Casimir bounds for a Heisenberg magnet in a field on an infinite comb

Site i has spin sᵢ and spin vector Sᵢ (ħ = 1). H is the sum of h over all shifts of the site numbers by multiples of 2. Enclose the ground-state energy per cell, e₀, for
  (a) h = S₁·S₂ + 3S₁·S₃ − 16(S₁ᶻ + S₂ᶻ), with all spins 2
  (b) h = 2S₁·S₂ + S₁·S₃ − 13(S₁ᶻ + S₂ᶻ), with all spins 5/2
  (c) h = 4S₁·S₂ + S₁·S₃ − 9(S₁ᶻ + S₂ᶻ), with spin 1 on site 1; 3/2 on site 2

Bounds are rounded outwards (lower ones down, upper ones up). Percentages come from the rounded numbers as printed.

(a) Giving each term its own lowest eigenvalue, e₀ ≥ −88. Larger blocks can do better, and the addition of angular momenta solves some of them. Translates of a term count as the same term.

Two groups of sites whose spins add up to p and q have, at total spin S, a scalar product of at least [S(S+1) − p(p+1) − q(q+1)]/2. When a block's field μ equals one of its allowed values of S, S(S+1)/2 − μS is least there. Allowing single bonds to take shares of the field, write h as the sum of the left sides in
  12(−S₂ᶻ) ≥ −24
  3[S₃·S₁ − 2(S₁ + S₃)ᶻ] ≥ 3[(6 − 2·6)/2 − 4] = −21
  S₁·S₂ − 4(S₁ + S₂)ᶻ ≥ (20 − 2·6)/2 − 16 = −12
The shared terms add up: −12 − 1·4 = −16 for S₂ᶻ; −3·4 − 1·4 = −16 for S₁ᶻ. So e₀ ≥ −57. Allowing stars (a site with some of its neighbours) gains nothing.

For an upper bound, take the state, repeated every four sites, with
  S₃ and S₁ coupled to spin 3 up, with scalar product 0 and ⟨S₁ᶻ⟩ = ⟨S₃ᶻ⟩ = 3/2
  S₂ᶻ = S₄ᶻ = 2
The moments follow from a rule: if spins p and q are coupled to total spin S with Sᶻ = S, the first has the mean z component [S(S+1) + p(p+1) − q(q+1)]/(2S + 2). A bond between separate factors of the state gives ⟨Sᵢᶻ⟩⟨Sⱼᶻ⟩. Two cells give e₀ ≤ [(3/2)·2 + (3/2)·2 + 3·(3/2)·(3/2) − 16·7]/2 = −397/8 = −49.625.

Hence −57 ≤ e₀ ≤ −49.625, a gap of 15% of the trial energy's depth below the spectrum's mean (at 0).

(b) Term by term, e₀ ≥ −365/4.

Allowing single bonds to take shares of the field, write h as the sum of the left sides in
  5(−S₂ᶻ) ≥ −25/2
  (1/2)[S₃·S₁ − 2(S₁ + S₃)ᶻ] ≥ (1/2)[(6 − 2·(35/4))/2 − 4] = −39/8
  (1/2)[S₃·S₁ − 3(S₁ + S₃)ᶻ] ≥ (1/2)[(12 − 2·(35/4))/2 − 9] = −47/8
  2[S₁·S₂ − 4(S₁ + S₂)ᶻ] ≥ 2[(20 − 2·(35/4))/2 − 16] = −59/2
Here −5 − 2·4 = −13 for S₂ᶻ; 1/2 + 1/2 = 1 for S₁·S₃; −(1/2)·4 − (1/2)·6 − 2·4 = −13 for S₁ᶻ. So e₀ ≥ −211/4 = −52.75. Allowing stars gains nothing.

For an upper bound, take the state, repeated every four sites, with
  S₁ + S₄ (spin 5) and S₃ coupled to spin 11/2 up, with scalar product −3/2 and ⟨S₁ᶻ⟩ = ⟨S₄ᶻ⟩ = 57/26, ⟨S₃ᶻ⟩ = 29/26
  S₂ᶻ = 5/2
In a group of sites at its largest spin p, Sᵢ acts as sᵢ/p times the group's spin, and an inner bond gives sᵢsⱼ. Two cells give e₀ ≤ [2·(57/26)·(5/2) − 3/4 + 2·(−3/4) + (29/26)·(57/26) − 13·8]/2 ≤ −46.4215.

Hence −52.75 ≤ e₀ ≤ −46.4215, a gap of 14% of the trial energy's depth below the spectrum's mean (at 0).

(c) Term by term, e₀ ≥ −69/2.

If the spins of two groups of sites add up to p ≥ q, the scalar product of their spin vectors is at least −q(p + 1). Allowing single bonds to take shares of the field, write h as the sum of the left sides in
  S₃·S₁ ≥ −1·2 = −2
  S₁·S₂ − (3/2)(S₁ + S₂)ᶻ ≥ (15/4 − 2 − 15/4)/2 − 9/4 = −13/4
  3[S₁·S₂ − (5/2)(S₁ + S₂)ᶻ] ≥ 3[(35/4 − 2 − 15/4)/2 − 25/4] = −57/4
Here 1 + 3 = 4 for S₁·S₂; −1·(3/2) − 3·(5/2) = −9 for S₁ᶻ, S₂ᶻ. So e₀ ≥ −39/2 = −19.5.

Allowing stars, write h as the sum of the left sides in
  S₁·S₂ − (3/2)(S₁ + S₂)ᶻ ≥ −13/4
  3[S₁·S₂ − (5/2)(S₁ + S₂)ᶻ] ≥ −57/4
  (1/2)S₃·(S₁ + S₅) ≥ −(1/2)·1·3 = −3/2
Here 1 + 3 = 4 for S₁·S₂; −1·(3/2) − 3·(5/2) = −9 for S₁ᶻ, S₂ᶻ; (1/2)·2 = 1 for S₁·S₃. So e₀ ≥ −19.

For an upper bound, take the state, repeated every two sites, with
  S₂ and S₁ coupled to spin 3/2 up, with scalar product −1 and ⟨S₁ᶻ⟩ = 2/5, ⟨S₂ᶻ⟩ = 11/10
This gives ⟨h⟩ = 4·(−1) + (2/5)·(2/5) − 9·(3/2) = −17.34.

Hence −19 ≤ e₀ ≤ −17.34, a gap of 9.6% of the trial energy's depth below the spectrum's mean (at 0). A ring of 6 sites gives −17.574 (uncertified).